A ladder of bounds on the lowest ¹A₁, ³B₂ and ¹B₂ levels of Be₂H⁷⁺ (isosceles triangle with apex angle 120°, R = 0.8 bohr)

Two electrons move in the continuum around fixed nuclei: Be(1) and Be(2) are each a distance R from H, at an angle of 120°, where R = 0.8. In atomic units Ĥ = h₁ + h₂ + 1/r₁₂, with h = −∇²/2 − 4/r_Be(1) − 1/r_H − 4/r_Be(2). Energies omit the nuclear repulsion, 2·4/0.8 + 16/1.3856 ≈ 21.547. The point group is C2v, with Be(1) at (0, 0.69, −0.04), H at (0, 0, 0.36) and Be(2) at (0, −0.69, −0.04). In each of the sectors ¹A₁ (totally symmetric), ³B₂ (transforming like y) and ¹B₂, the levels are E₀ ≤ E₁ ≤ …, with each multiplet counted once. Enclose E₀.

Bounds are rounded outwards (lower ones and ρ down, upper ones up). Percentage gaps come from the printed numbers.

The simplest bound unites the centres. With the hydrogen-like g_A = −∇²/2 − 9/r_A, h = (4/9)g_Be(1) + (1/9)g_H + (4/9)g_Be(2), so dropping the repulsion and filling each g's shells gives at least −81 for singlets (1s²) and −50.625 for triplets (1s 2s). The states of h below −2.1 are counted by the eigenvalues above 1 of its Birman–Schwinger kernel. Expanding that in 1950 Sturmians, with a bound on the rest, shows that eigenvalue number 28 is at most 0.973, so there are only 27: 11×a₁ + 7×b₂ + 6×b₁ + 3×a₂. Gaussian orbitals |i⟩ approximate those, and 6×a₁ + 3×b₁ + 3×b₂ + a₂ more allow for correlation. Bounds on their residuals prove h ≥ Σ eᵢ|i⟩⟨i| − 2.1(1 − P), where P projects on all 40. These are the main ones used below, with their radius about the centre of charge, their mean inverse distance from each kind of centre (which shows where they sit) and their e:

orbital | √⟨r²⟩ | ⟨1/r_Be(1)⟩ | ⟨1/r_H⟩ | e
1a₁ | 0.743 | 2.26 | 1.45 | −12.544
1b₂ | 0.797 | 2.46 | 1.25 | −11.902
2a₁ | 0.855 | 1.37 | 2.05 | −6.793
3a₁ | 1.0 | 1.12 | 1.05 | −5.939
2b₂ | 1.3 | 0.96 | 0.94 | −4.561

¹A₁ has 17·18/2 (a₁⊗a₁) + 10·11/2 (b₂⊗b₂) + 9·10/2 (b₁⊗b₁) + 4·5/2 (a₂⊗a₂) = 263 configurations. ³B₂ has 17·10 (a₁⊗b₂) + 9·4 (b₁⊗a₂) = 206 configurations. ¹B₂ has 17·10 (a₁⊗b₂) + 9·4 (b₁⊗a₂) = 206 configurations. Without repulsion a configuration has its bare energy, the sum of its e. A state with an electron outside P is only known to lie above −12.544 − 2.1 = −14.644, a ceiling on every bound from these orbitals. Bazley's projection restores part of the repulsion: by Cauchy–Schwarz, 1/r₁₂ is at least the operator that is (Q r₁₂ Q)⁻¹ on a set Q of configurations and 0 elsewhere, so that replacement lowers every level.

Alone in Q, a configuration is lifted by 1/⟨r₁₂⟩, which is less than its true ⟨1/r₁₂⟩, while the others stay at their bare energies. The lowest few are:

sector | configuration | bare | ⟨r₁₂⟩ | bare + 1/⟨r₁₂⟩ | ⟨1/r₁₂⟩
¹A₁ | (1a₁)² | −12.544 − 12.544 = −25.088 | 0.9343 | −24.02 | 1.60
¹A₁ | (1b₂)² | −11.902 − 11.902 = −23.804 | 0.9824 | −22.79 | 1.69
¹A₁ | 1a₁ 2a₁ | −12.544 − 6.793 = −19.337 | 0.9987 | −18.34 | 1.43
¹A₁ | 1a₁ 3a₁ | −12.544 − 5.939 = −18.483 | 1.122 | −17.59 | 1.19
³B₂ | 1a₁ 1b₂ | −12.544 − 11.902 = −24.446 | 1.369 | −23.72 | 0.787
³B₂ | 1b₂ 2a₁ | −11.902 − 6.793 = −18.695 | 1.149 | −17.82 | 1.04
³B₂ | 1b₂ 3a₁ | −11.902 − 5.939 = −17.841 | 1.221 | −17.02 | 0.980
³B₂ | 1a₁ 2b₂ | −12.544 − 4.561 = −17.105 | 1.411 | −16.40 | 0.864
¹B₂ | 1a₁ 1b₂ | −12.544 − 11.902 = −24.446 | 0.5530 | −22.64 | 2.47
¹B₂ | 1b₂ 2a₁ | −11.902 − 6.793 = −18.695 | 1.012 | −17.71 | 1.36
¹B₂ | 1b₂ 3a₁ | −11.902 − 5.939 = −17.841 | 1.163 | −16.98 | 1.13
¹B₂ | 1a₁ 2b₂ | −12.544 − 4.561 = −17.105 | 1.390 | −16.39 | 0.974

With Q made of all configurations of the lowest orbitals (28 s in all), each sector's first two levels are bounded as follows:

orbitals | size of Q in ¹A₁ | E₀ ≥ | E₁ ≥ | size of Q in ³B₂ | E₀ ≥ | E₁ ≥ | size of Q in ¹B₂ | E₀ ≥ | E₁ ≥
1 | 1 | −24.018 | −23.804 | 0 | −24.446 | −18.695 | 0 | −24.446 | −18.695
2 | 2 | −23.988 | −22.354 | 1 | −23.716 | −18.695 | 1 | −22.638 | −18.695
3 | 4 | −23.983 | −22.297 | 2 | −23.701 | −17.841 | 2 | −22.596 | −17.841
4 | 5 | −23.981 | −22.295 | 2 | −23.701 | −17.841 | 2 | −22.596 | −17.841
6 | 12 | −23.962 | −22.267 | 4 | −23.689 | −17.801 | 4 | −22.570 | −17.670
9 | 18 | −23.961 | −22.237 | 13 | −23.686 | −17.781 | 13 | −22.535 | −17.654
13 | 34 | −23.959 | −22.233 | 21 | −23.686 | −17.770 | 21 | −22.531 | −17.637
27 | 121 | −23.954 | −22.211 | 95 | −23.682 | −17.755 | 95 | −22.506 | −17.617
33 | 183 | −23.941 | −22.166 | 136 | −23.675 | −17.716 | 136 | −22.463 | −17.554
40 | 263 | −23.922 | −22.044 | 206 | −23.669 | −17.699 | 206 | −22.320 | −17.521

For a normalized ψ of K symmetrized correlated Gaussians, λ = ⟨Ĥ⟩ is an upper bound and r = (Ĥ − λ)ψ is the residual. If λ < ρ ≤ E₁, then (Ĥ − E₀)(Ĥ − ρ) ≥ 0, which gives Temple's E₀ ≥ λ − ‖r‖²/(ρ − λ). Even with half its kinetic energy, h is certified to stay above −23. So with T the electrons' kinetic energy and any s > 0, Ĥ + c ≥ (T + s)/2 for c = 46 + s/2. Dividing the product by Ĥ + c discounts the residual's short wavelengths, and gives the weighted bound E₀ ≥ λ − μ(ρ + c)/(ρ − λ) for a certified μ ≥ 2⟨r|(T + s)⁻¹|r⟩. Both norms are rounded up far enough to cover the rounding of λ.

¹A₁ has ρ = −22.044, s = 10 and c = 51:

K | λ | ‖r‖² | μ | Temple's bound | weighted bound | seconds
4 | −23.686 | 92.6 | 0.274 | −80.1 | −28.518 | 0.3
8 | −23.851 | 64.6 | 0.102 | −59.7 | −25.486 | 0.6
16 | −23.888 | 30.5 | 0.0207 | −40.5 | −24.214 | 1.2
32 | −23.8961 | 12.3 | 0.00242 | −30.54 | −23.9340 | 2.7
64 | −23.89704 | 4.81 | 0.000218 | −26.50 | −23.90045 | 7.7
128 | −23.897115 | 1.57 | 2.14×10⁻⁵ | −24.745 | −23.897450 | 23
256 | −23.8971221 | 1.06 | 3.05×10⁻⁶ | −24.470 | −23.8971698 | 84

In the last row ρ − λ = 1.8531221, so the weighted bound subtracts 3.05×10⁻⁶·28.956/1.8531221 ≤ 0.0000477.

³B₂ has ρ = −17.699, s = 10 and c = 51:

K | λ | ‖r‖² | μ | Temple's bound | weighted bound | seconds
2 | −23.304 | 137 | 0.762 | −47.8 | −27.832 | 0.1
4 | −23.562 | 90.8 | 0.201 | −39.1 | −24.704 | 0.3
8 | −23.649 | 42.4 | 0.0299 | −30.78 | −23.817 | 0.5
16 | −23.6604 | 19.0 | 0.00555 | −26.85 | −23.6915 | 1.1
32 | −23.66258 | 8.78 | 0.000653 | −25.14 | −23.66623 | 2.9
64 | −23.662826 | 2.43 | 6.03×10⁻⁵ | −24.071 | −23.663163 | 7.9
128 | −23.6628471 | 1.40 | 6.80×10⁻⁶ | −23.898 | −23.6628851 | 24

In the last row ρ − λ = 5.9638471, so the weighted bound subtracts 6.80×10⁻⁶·33.301/5.9638471 ≤ 0.0000380.

¹B₂ has ρ = −17.521, s = 10 and c = 51:

K | λ | ‖r‖² | μ | Temple's bound | weighted bound | seconds
4 | −22.002 | 81.7 | 0.241 | −40.3 | −23.803 | 0.3
8 | −22.098 | 42.5 | 0.0577 | −31.39 | −22.521 | 0.5
16 | −22.1227 | 23.5 | 0.0123 | −27.23 | −22.2122 | 1.1
32 | −22.1275 | 8.14 | 0.00191 | −23.90 | −22.1414 | 2.7
64 | −22.12824 | 3.94 | 0.000198 | −22.984 | −22.12968 | 7.4
128 | −22.128313 | 1.63 | 2.30×10⁻⁵ | −22.483 | −22.128481 | 23
256 | −22.1283202 | 0.973 | 3.55×10⁻⁶ | −22.340 | −22.1283460 | 82

In the last row ρ − λ = 4.6073202, so the weighted bound subtracts 3.55×10⁻⁶·33.479/4.6073202 ≤ 0.0000258.

Here are the lower bounds together. In brackets is each one's gap to the best upper bound, relative to the ionization energy (the ion's ground energy, from a separate trial function, less this level's upper bound: −12.542 + 23.897 = 11.355 for ¹A₁, −12.542 + 23.662 = 11.120 for ³B₂, −12.542 + 22.128 = 9.586 for ¹B₂).

method | ¹A₁ | ³B₂ | ¹B₂
united centres | −81 (503%) | −50.625 (242%) | −81 (614%)
bare | −25.088 (10%) | −24.446 (7.0%) | −24.446 (24%)
Bazley, one configuration | −24.018 (1.1%) | −23.716 (0.48%) | −22.638 (5.3%)
Bazley, 40 orbitals | −23.922 (0.22%) | −23.669 (0.055%) | −22.320 (2.0%)
Temple | −24.470 (5.0%) | −23.898 (2.1%) | −22.340 (2.2%)
weighted | −23.8971698 (0.00042%) | −23.6628851 (0.00034%) | −22.1283460 (0.00027%)
E₀ ∈ | [−23.8971698, −23.8971221] | [−23.6628851, −23.6628471] | [−22.1283460, −22.1283202]

³B₂ − ¹A₁ is in [0.2342370, 0.2343227], and the first row whose bound on ³B₂ proves that order is "Bazley, one configuration". ¹B₂ − ¹A₁ is in [1.7687761, 1.7688496], and the first row whose bound on ¹B₂ proves that order is "Bazley, one configuration". Adding at least 21.547 for the centres puts ¹A₁ above −2.351, at least 13.649 above separated ground-state Be³⁺ + Be³⁺ + H⁺ (−8 − 8 = −16). Adding at least 21.547 for the centres puts ³B₂ above −2.116, at least 13.884 above separated ground-state Be³⁺ + Be³⁺ + H⁺. The lowest triplet is ³B₂, as the same methods give ³A₁ ≥ −18.318, ³B₁ ≥ −17.638 and ³A₂ ≥ −17.010. The last trial functions have these means, which are not bounds (Σ runs over the electrons, and equivalent centres are averaged):

state | kinetic energy | r₁₂ | 1/r₁₂ | Σ1/r_Be(1) | Σ1/r_H
¹A₁ | 14.520 | 1.27 | 0.948 | 4.572 | 2.788
³B₂ | 16.037 | 1.39 | 0.772 | 4.727 | 2.659
¹B₂ | 13.832 | 0.624 | 2.163 | 4.422 | 2.748